Two-electron density-matrix bounds for HCCS, (7e, 6o)

The model geometry is linear, with these bond lengths in Å: C1–S 1.61; C1–C2 1.24; C2–H 1.08. H is the Coulomb Hamiltonian of 7 electrons in the 6 natural orbitals of a ²B₁ CASSCF/cc-pVDZ solution, with 11 inner orbitals (9 a₁, 1 b₁, 1 b₂) kept full. This finite model is defined by its integrals in double precision, and its lower bounds say nothing about the continuum.

Orbitals (C2v labels; main atomic weights):
1 (b₂): S 3pπ
2 (b₂): π(C1–C2); C2 2p 57%, C1 2p 39%
3 (b₁): π(C1–S, C1–C2); C1 2p 50%, C2 2p 29%
4 (b₁): mixed π; S 3p 71%, C2 2p 27%
5 (b₂): π*(C1–C2); C1 2p 50%, C2 2p 44%
6 (b₁): π*(C1–C2); C1 2p 47%, C2 2p 44%

The determinant Φ with occupations |222100⟩ and unpaired spins up lies at −473.7502 hartree. E is H's lowest doublet eigenvalue, in millihartree (mEh) from there, and −E will be called the correlation energy. How closely does each positivity condition bound E, and what does it forbid?

Energy bounds are rounded outwards (lower ones down, upper ones up). The gaps and percentages that follow come from the printed numbers, and are rounded down where marked ≥.

⟨H⟩ is linear in the one- and two-electron density matrices (the moments), so its minimum under conditions that every state obeys is a lower bound, here certified in interval arithmetic. The minimizing moments are called the optimum. With annihilators a, occupations n = a†a and their total N, ⟨B†B⟩ ≥ 0 for any linear combination B of monomials aa (D), a†a† (Q) or a†a (G). For aaa (T1) or a†aa (T2), the three-electron terms cancel in ⟨B†B + BB†⟩ ≥ 0. With S_z = S = 1/2, the sum rules are ⟨X(N↑ − 4)⟩ = ⟨X(N↓ − 3)⟩ = ⟨XS₊⟩ = 0 for X = 1 or a†a. They fix 6 ↑↑, 12 ↑↓ and 3 ↓↓ electron pairs, and 1, 6 and 3 hole pairs. The 498 distinct moments fill blocks of these sizes.
operators | A₁ | A₂ | B₁ | B₂
D, Q, ΔS_z = 0 | 18 | 18 | 0 | 0
D, Q, ΔS_z = ±1 | 6 | 9 | 0 | 0
G, ΔS_z = 0 | 36 | 36 | 0 | 0
G, ΔS_z = ±1 | 18 | 18 | 0 | 0
T1, ΔS_z = ±1/2 | 0 | 0 | 45 | 45
T1, ΔS_z = ±3/2 | 0 | 0 | 10 | 10
T2, ΔS_z = ±1/2 | 0 | 0 | 153 | 153
T2, ΔS_z = ±3/2 | 0 | 0 | 45 | 45

H couples Φ by V = 83 mEh to a function with occupations |221101⟩ that lies Δ = 485 above it, so those two alone reach about Δ/2 − √(V² + Δ²/4) = −14. Full CI (105 ²B₁ functions) gives a state Ψ with the leading weights |222100⟩ 0.918, |221101⟩ 0.018, |202120⟩ 0.017, |211111⟩ 0.013, |220102⟩ 0.010, |121210⟩ 0.0059 and occupations 1.991, 1.937, 1.931, 1.005, 0.072, 0.066. Another doublet lies only about 2.3 mEh higher, so an optimum may resemble a mixture of states more than Ψ. Ψ proves E ≤ −77.482 and is numerically exact, so a lower bound's gap to that is its own slack. Among cheaper upper bounds, CISD (44 functions) gives −73.7, CISDT (86 functions) gives −75.56 and CISDTQ (104 functions) gives −77.482, with excitations counted by orbital occupations.

In the ladder, Pauli caps each spin orbital at one electron. An eigenvalue is the least value of a condition's mean square over B with coefficients of norm 1, and the last column has those below −10⁻⁵ of the next two conditions, at each optimum.
conditions | E ≥ | gap | gap over −E | seconds | eigenvalues
D | −2065 | 1987.518 | 2565% | 0.06 | Q −2.3, G −8.3
D+Pauli | −2047 | 1969.518 | 2542% | 0.06 | Q −1.0, G −4.6
DQ | −302 | 224.518 | 290% | 0.08 | G −0.54, T1 −0.29
DG | −95.42 | 17.938 | 23% | 0.1 | Q −0.063, T1 −0.064
DQG | −87.45 | 9.968 | 13% | 0.1 | T1 −0.019, T2 −0.022
DQG+T1 | −82.09 | 4.608 | 5.9% | 0.3 | T2 −0.0053
DQG+T2 | −78.223 | 0.741 | 0.96% | 1.6 | T1 −0.00005
DQG+T1+T2 | −78.223 | 0.741 | 0.96% | 1.8 | –

D alone lets orbital 2 [π(C1–C2)] hold 2.94 electrons, and Pauli closes 0.9% of the D gap.

The D+Pauli optimum violates Q, for example on orbitals 1 [S 3pπ] and 2 [π(C1–C2)]. For B = a†₁↑a†₂↑, B†B = (1−n₁↑)(1−n₂↑) = 1 − n₁↑ − n₂↑ + n₁↑n₂↑ has the rounded mean 0.000 in Ψ, but −0.888 in that optimum. In all, Q closes 89% of the D+Pauli gap. Imposing this inequality alone gains next to nothing. All of Q on these 2 orbitals gives E ≥ −1843, or 12% of the gain from Q.

The DQ optimum violates G, for example on orbitals 2 [π(C1–C2)], 3 [π(C1–S, C1–C2)] and 5, 6 [π*(C1–C2)]. Take B₁ = a†₅↓a₂↓, B₂ = a†₂↑a₅↑ and B₃ = a†₃↑a₆↑.
rounded mean of | Ψ | DQ
B₁†B₁ = n₂↓(1−n₅↓) = n₂↓ − n₂↓n₅↓ | 0.963 | 0.717
B₂†B₂ = (1−n₂↑)n₅↑ = n₅↑ − n₂↑n₅↑ | 0.030 | 0.118
B₃†B₃ = (1−n₃↑)n₆↑ = n₆↑ − n₃↑n₆↑ | 0.022 | 0.072
B₁†B₂ = a†₂↓a₅↓a†₂↑a₅↑ = a†₂↑a†₂↓a₅↓a₅↑ | −0.134 | −0.282
B₁†B₃ = a†₂↓a₅↓a†₃↑a₆↑ = a†₂↓a†₃↑a₆↑a₅↓ | 0.069 | 0.241
B₂†B₃ = a†₅↑a₂↑a†₃↑a₆↑ = −a†₃↑a†₅↑a₆↑a₂↑ | −0.016 | −0.001
For B = B₁ + 2B₂ − 2B₃, the last column gives ⟨B†B⟩ = 0.717 + 4×0.118 + 4×0.072 − 4×0.282 − 4×0.241 + 8×0.001 = −0.607, against 0.487 in Ψ. In all, G closes 96% of the DQ gap. Imposing this 3×3 block alone gives E ≥ −297, or 2.3% of the gain from G. All of G on these 4 orbitals gives E ≥ −243.1, or 27% of that gain.

The DG optimum violates Q, for example on orbitals 1 [S 3pπ], 2 [π(C1–C2)], 3 [π(C1–S, C1–C2)] and 4 [mixed π]. Take B₁ = a†₂↓a†₃↓ and B₂ = a†₁↓a†₄↓.
rounded mean of | Ψ | DG
B₁†B₁ = (1−n₂↓)(1−n₃↓) = 1 − n₂↓ − n₃↓ + n₂↓n₃↓ | 0.005 | 0.014
B₂†B₂ = (1−n₁↓)(1−n₄↓) = 1 − n₁↓ − n₄↓ + n₁↓n₄↓ | 0.001 | 0.006
B₁†B₂ = a₃↓a₂↓a†₁↓a†₄↓ = a†₁↓a†₄↓a₃↓a₂↓ | −0.001 | 0.044
In the last column the cross term's size exceeds the Cauchy–Schwarz limit √(0.014×0.006) = 0.009. For B = B₁ − B₂, ⟨B†B⟩ = 0.014 + 0.006 − 2×0.044 = −0.068, against 0.008 in Ψ. In all, Q closes 44% of the DG gap. Imposing this 2×2 block alone gives E ≥ −94.79, or 7.9% of the gain from Q. All of Q on these 4 orbitals gives E ≥ −93.53, or 24% of that gain.

The DQG optimum violates T1, for example on orbitals 3 [π(C1–S, C1–C2)], 4 [mixed π] and 6 [π*(C1–C2)]. For B = a₆↓a₄↓a₃↓ (braces are anticommutators), {B†, B} = n₃↓n₄↓n₆↓ + (1−n₃↓)(1−n₄↓)(1−n₆↓) = 1 − n₃↓ − n₄↓ − n₆↓ + n₃↓n₄↓ + n₃↓n₆↓ + n₄↓n₆↓ has the mean 0.001 in Ψ, but −0.019 in that optimum. In all, T1 closes 54% of the DQG gap. Imposing this inequality alone gives E ≥ −86.58, or 16% of the gain from T1. All of T1 on these 3 orbitals gives E ≥ −86.11, or 25% of that gain.

The DQG optimum violates T2, for example on orbitals 1 [S 3pπ], 2 [π(C1–C2)], 3 [π(C1–S, C1–C2)] and 5, 6 [π*(C1–C2)]. Take B₁ = a†₃↓a₂↓a₁↓ and B₂ = a†₆↓a₅↓a₁↓.
rounded mean of | Ψ | DQG
{B₁†, B₁} = n₁↓n₂↓(1−n₃↓) + (1−n₁↓)(1−n₂↓)n₃↓ = n₃↓ + n₁↓n₂↓ − n₁↓n₃↓ − n₂↓n₃↓ | 0.038 | 0.008
{B₂†, B₂} = n₁↓n₅↓(1−n₆↓) + (1−n₁↓)(1−n₅↓)n₆↓ | 0.029 | 0.006
{B₁†, B₂} = [n₁↓ + (1−n₁↓)]a†₂↓a†₆↓a₅↓a₃↓ = a†₂↓a†₆↓a₅↓a₃↓ | 0.017 | 0.016
In the last column the cross term's size exceeds the Cauchy–Schwarz limit √(0.008×0.006) = 0.007. For B = B₁ − B₂, ⟨B†B + BB†⟩ = 0.008 + 0.006 − 2×0.016 = −0.018, against 0.033 in Ψ. In all, T2 closes 93% of the DQG gap. Imposing this 2×2 block alone gives E ≥ −87.32, or 1.4% of the gain from T2. All of T2 on these 5 orbitals gives E ≥ −84.98, or 27% of that gain.

The DQG+T1 optimum violates T2, for example on orbitals 1 [S 3pπ], 2 [π(C1–C2)], 3 [π(C1–S, C1–C2)], 4 [mixed π] and 5, 6 [π*(C1–C2)]. Take B₁ = a†₅↓a₄↑a₃↑, B₂ = a†₆↓a₄↑a₂↑, B₃ = a†₂↓a₆↑a₄↑ and B₄ = a†₁↓a₆↑a₄↑.
rounded mean of | Ψ | DQG+T1
{B₁†, B₁} = n₃↑n₄↑(1−n₅↓) + (1−n₃↑)(1−n₄↑)n₅↓ = n₅↓ + n₃↑n₄↑ − n₃↑n₅↓ − n₄↑n₅↓ | 0.93245 | 0.93065
{B₂†, B₂} = n₂↑n₄↑(1−n₆↓) + (1−n₂↑)(1−n₄↑)n₆↓ | 0.93569 | 0.93055
{B₃†, B₃} = (1−n₂↓)n₄↑n₆↑ + n₂↓(1−n₄↑)(1−n₆↑) | 0.00658 | 0.00737
{B₄†, B₄} = (1−n₁↓)n₄↑n₆↑ + n₁↓(1−n₄↑)(1−n₆↑) | 0.00093 | 0.00608
{B₁†, B₂} = −[n₄↑ + (1−n₄↑)]a†₃↑a†₆↓a₅↓a₂↑ = −a†₃↑a†₆↓a₅↓a₂↑ | −0.00204 | −0.00208
{B₁†, B₃} = [n₄↑ + (1−n₄↑)]a†₂↓a†₃↑a₆↑a₅↓ = a†₂↓a†₃↑a₆↑a₅↓ | 0.06912 | 0.06987
{B₁†, B₄} = [n₄↑ + (1−n₄↑)]a†₁↓a†₃↑a₆↑a₅↓ = a†₁↓a†₃↑a₆↑a₅↓ | −0.01356 | −0.02510
{B₂†, B₃} = [n₄↑ + (1−n₄↑)]a†₂↑a†₂↓a₆↓a₆↑ = a†₂↑a†₂↓a₆↓a₆↑ | −0.01719 | −0.01365
{B₂†, B₄} = −[n₄↑ + (1−n₄↑)]a†₁↓a†₂↑a₆↓a₆↑ = −a†₁↓a†₂↑a₆↓a₆↑ | 0.00160 | 0.00435
{B₃†, B₄} = −[n₄↑n₆↑ − (1−n₄↑)(1−n₆↑)]a†₁↓a₂↓ = (1 − n₄↑ − n₆↑)a†₁↓a₂↓ | −0.00091 | 0.00156
For B = 4B₁ − B₂ − 40B₃ + 25B₄, the last column gives ⟨B†B + BB†⟩ = 16×0.93065 + 0.93055 + 1600×0.00737 + 625×0.00608 + 8×0.00208 − 320×0.06987 − 200×0.02510 − 80×0.01365 − 50×0.00435 − 2000×0.00156 = −0.37831, against 2.51486 in Ψ. In all, T2 closes 84% of the DQG+T1 gap. Imposing this 4×4 block alone gains next to nothing.

The optima's moments, here and above, are uncertified. In this selection, n with no arrow counts both spins, and S is an orbital's spin.
rounded mean of | Ψ | DQG+T1+T2 | DQG+T1 | DQG | DQ
n₁ | 1.991 | 1.969 | 1.816 | 1.735 | 1.630
n₂ | 1.937 | 1.921 | 1.808 | 1.737 | 1.598
n₃ | 1.931 | 1.930 | 1.933 | 1.937 | 1.773
n₄ | 1.005 | 1.039 | 1.290 | 1.430 | 1.450
n₅ | 0.072 | 0.074 | 0.078 | 0.081 | 0.279
n₆ | 0.066 | 0.068 | 0.075 | 0.081 | 0.269
a†₅↑a†₅↓a₂↓a₂↑ | −0.134 | −0.133 | −0.128 | −0.127 | −0.282
a†₆↑a†₆↓a₃↓a₃↑ | −0.100 | −0.101 | −0.107 | −0.115 | −0.226
a†₅↑a†₅↓a₁↓a₁↑ | −0.021 | −0.023 | −0.033 | −0.035 | −0.078
S₂·S₅ | −0.015 | −0.014 | −0.014 | −0.012 | 0.008
S₃·S₄ | −0.011 | −0.010 | −0.008 | −0.010 | −0.031

So −78.223 ≤ E ≤ −77.482. CISD provably holds at least 73.7/87.45 ≥ 84.2% of the correlation energy by DQG, and 73.7/78.223 ≥ 94.2% by DQG+T1+T2.